Sharing the kinetic energy among the terms of the potential 4r² + r³ in four dimensions

In the continuum in four dimensions, H = −∇² + V(r) (ħ = 1, mass ½), with V(r) = 4r² + r³. Bound the lowest level E for ℓ = 0, ℓ = 2 and ℓ = 4 by splitting H into two one-term problems. Errors, in brackets, are relative to the kinetic energy.

Bounds are rounded outwards (lower ones down, upper ones up), and the scaled levels ε are rounded down. Errors come from the printed numbers.

Give each term a share x of T = −∇². The lowest level of a sum is at least the sum of the lowest levels, which by scaling are 2√x ε for 4r² and x^(3/5) ε for r³. Each ε is the level for coefficients of unit size. It depends on λ, where the centrifugal term is (λ² − ¼)/r². For r², ε = 2 + 2λ. Validated node counts bound ε from below in the other cases. The best shares make ⟨T⟩ equal in the pieces' own ground states. Next, λ²/r² can have its own shares y, so that a piece's kinetic part is proportional to x(−d²/dr² − 1/(4r²)) + yλ²/r², and its own λ is λ√(y/x). The best y make the pieces agree on ⟨1/r²⟩ too. Moments are uncertified, as is a piece's slack, which is its energy in the true state minus its lowest level. Errors are measured from the middle of the true level's interval.

For ℓ = 0, λ = 1, and the true level has 9.024405 < E < 9.024406, ⟨T⟩ ≈ 4.74 and ⟨1/r²⟩ ≈ 2.34. With ε = 4 and 4.78991, equal shares give 5.657 + 3.160, or E ≥ 8.81 (4.5%), and ⟨T⟩ ≈ 5.66 and 3.79. Shares 0.713 and 0.287 give 6.75515 + 2.26494, or E ≥ 9.0200 (0.093%), with ⟨T⟩ ≈ 4.74 and 4.74, and ⟨1/r²⟩ ≈ 2.37 and 2.26. With both kinds of share:
term | x | y | own λ | ε | level | ⟨1/r²⟩ | share of slack
4r² | 0.69 | 0.731 | 1.0293 | 4.05856 | 6.74259 | 2.34 | 32%
r³ | 0.31 | 0.269 | 0.93153 | 4.60255 | 2.27937 | 2.34 | 68%
This sums to E ≥ 9.0219 (0.053%), so y removes 43% of the error. The radial function exp(−½(r/b)²) has ⟨H⟩ ≈ 2/b² + 8b² + 3.323351b³. At b = 0.65 that is 4.73373 + 3.38000 + 0.91268, so E ≤ 9.0265 (0.044%). The radial function exp(−½(r/b)^2.1) has ⟨H⟩ ≈ 2.191347/b² + 7.30824b² + 2.883684b³. At b = 0.68 that is 4.739072 + 3.379330 + 0.906723, so E ≤ 9.02513 (0.015%).

For ℓ = 2, λ = 3, and the true level has 18.601529 < E < 18.601530, ⟨T⟩ ≈ 9.86 and ⟨1/r²⟩ ≈ 0.815. With ε = 8 and 10.6924, equal shares give 11.314 + 7.054, or E ≥ 18.36 (2.4%), and ⟨T⟩ ≈ 11.3 and 8.47. Shares 0.658 and 0.342 give 12.97875 + 5.61682, or E ≥ 18.5955 (0.061%), with ⟨T⟩ ≈ 9.86 and 9.85, and ⟨1/r²⟩ ≈ 0.822 and 0.800. With both kinds of share:
term | x | y | own λ | ε | level | ⟨1/r²⟩
4r² | 0.62 | 0.67 | 3.1186 | 8.23724 | 12.97202 | 0.814
r³ | 0.38 | 0.33 | 2.7957 | 10.0569 | 5.62774 | 0.815
This sums to E ≥ 18.5997 (0.019%), so y removes 70% of the error. The radial function r² exp(−½(r/b)^2.1) has ⟨H⟩ ≈ 4.504219/b² + 14.2163454b² + 7.27961b³. At b = 0.676 that is 9.856577 + 6.496529 + 2.248786, so E ≤ 18.60190 (0.0038%).

For ℓ = 4, λ = 5, and the true level has 28.536261 < E < 28.536262, ⟨T⟩ ≈ 15.2 and ⟨1/r²⟩ ≈ 0.504. With ε = 12 and 17.2122, equal shares give 16.971 + 11.356, or E ≥ 28.32 (1.4%), and ⟨T⟩ ≈ 17.0 and 13.6. Shares 0.621 and 0.379 give 18.91285 + 9.61656, or E ≥ 28.5294 (0.045%), with ⟨T⟩ ≈ 15.2 and 15.2, and ⟨1/r²⟩ ≈ 0.508 and 0.498. With both kinds of share:
term | x | y | own λ | ε | level | ⟨1/r²⟩
4r² | 0.58 | 0.629 | 5.2069 | 12.4138 | 18.90814 | 0.504
r³ | 0.42 | 0.371 | 4.6993 | 16.2006 | 9.62677 | 0.504
This sums to E ≥ 28.5349 (0.0090%), so y removes 80% of the error. The radial function r⁴ exp(−½(r/b)^2.1) has ⟨H⟩ ≈ 6.8742/b² + 20.95552b² + 12.68964b³. At b = 0.672 that is 15.222417 + 9.463178 + 3.850855, so E ≤ 28.53645 (0.0012%).